Temple's inequality by Wick ordering in two dimensions

(a) A particle in two dimensions has H = −∇² + V with V = x⁴/4 + 2y⁴ − x²y/5 + y² (ħ²/2m = 1). E₀ is its lowest energy. Enclose E₀ from the mean and variance of H in a Gaussian.
(b) As in (a), with V = x⁴/4 + 2y⁴ − x²y/5 + 4y².

Bounds are rounded outwards (lower ones down, upper ones up), and energy variances are rounded up. Gaps and percentages come from the rounded numbers as printed.

(a) The ground state is unchanged by every reversal of coordinates that keeps V; let E₁ be the next such level. With V₀ = x² + 4y²,
  V − V₀ = (1/4)(x² − 2y/5 − 2)² + 2(y² − 7/8)² + (23/50)(y − 10/23)² − 1927/736
V₀'s first such excited state is the one that grows as x² times its Gaussian, at 1 + 2 + 2 + 2 = 7, so E₁ ≥ 7 − 1927/736 > 43/10 = ρ. If E₁ ≥ ρ, then (H − E₀)(H − ρ) ≥ 0, so a state of mean energy η < ρ and variance σ² gives Temple's bounds η − σ²/(ρ − η) ≤ E₀ ≤ η.

If a Gaussian φ² gives x the variance α, the Wick powers :x²: = x² − α, :x³: = x³ − 3αx and :x⁴: = x⁴ − 6αx² + 3α² are orthogonal, with ⟨(:xⁿ:)²⟩ = n!αⁿ. Mixed powers are their products. In them, the constant term of Hφ/φ is η and the rest gives σ².

Take φ = e^(−x²/2 − y²), with variances (1/2, 1/4). Then
  Hφ/φ = x⁴/4 + 2y⁴ − x²y/5 − x² − 3y² + 3
    = (1/4):x⁴: + 2:y⁴: − (1/5):x²y: − (1/4):x²: − (1/10):y: + 37/16
  σ² = (1/4)²(3/2) + 2²(3/32) + (1/5)²(1/8) + (1/4)²(1/2) + (1/10)²(1/4) ≤ 0.508
with 74% of that from :y⁴:. So η = 37/16 and E₀ ≥ 37/16 − 0.508/(43/10 − 37/16) > 2.056.

So 2.056 ≤ E₀ ≤ 2.313, a gap of 11% of the zero-point energy. Numerically (uncertified) E₀ ≈ 2.2739. On the same scale the lower bound misses it by 9.6%, and the upper by 1.7%.

(b) With V₀ = x² + 4y²,
  V − V₀ = (1/4)(x² − 2y/5 − 2)² + 2(y² − 1/4)² + (24/25)(y − 5/24)² − 7/6
V₀'s first such excited state is the one that grows as x² times its Gaussian, at 1 + 2 + 2 + 2 = 7, so E₁ ≥ 7 − 7/6 = 35/6 = ρ.

Take φ = e^(−x²/2 − 3y²/2), with variances (1/2, 1/6). Then
  Hφ/φ = x⁴/4 + 2y⁴ − x²y/5 − x² − 5y² + 4
    = (1/4):x⁴: + 2:y⁴: − (1/5):x²y: − (1/4):x²: − 3:y²: − (1/10):y: + 145/48
  σ² = (1/4)²(3/2) + 2²(1/54) + (1/5)²(1/12) + (1/4)²(1/2) + 3²(1/18) + (1/10)²(1/6) ≤ 0.705
with 71% of that from :y²:. So η = 145/48 and E₀ ≥ 145/48 − 0.705/(35/6 − 145/48) = 16621/6000 > 2.770.

Take φ = e^(−x²/2 − 5y²/4), with variances (1/2, 1/5). Then
  Hφ/φ = x⁴/4 + 2y⁴ − x²y/5 − x² − 9y²/4 + 7/2
    = (1/4):x⁴: + 2:y⁴: − (1/5):x²y: − (1/4):x²: + (3/20):y²: − (1/10):y: + 1191/400
  σ² = (1/4)²(3/2) + 2²(24/625) + (1/5)²(1/10) + (1/4)²(1/2) + (3/20)²(2/25) + (1/10)²(1/5) ≤ 0.287
with 54% of that from :y⁴:. So η = 1191/400 and E₀ ≥ 1191/400 − 0.287/(35/6 − 1191/400) > 2.877.

So 2.877 ≤ E₀ ≤ 2.978, a gap of 3.4% of the zero-point energy. Numerically (uncertified) E₀ ≈ 2.9508. On the same scale the lower bounds 2.770 and 2.877 miss it by 6.1% and 2.5%, and the upper bounds 3.021 and 2.978 by 2.4% and 0.92%.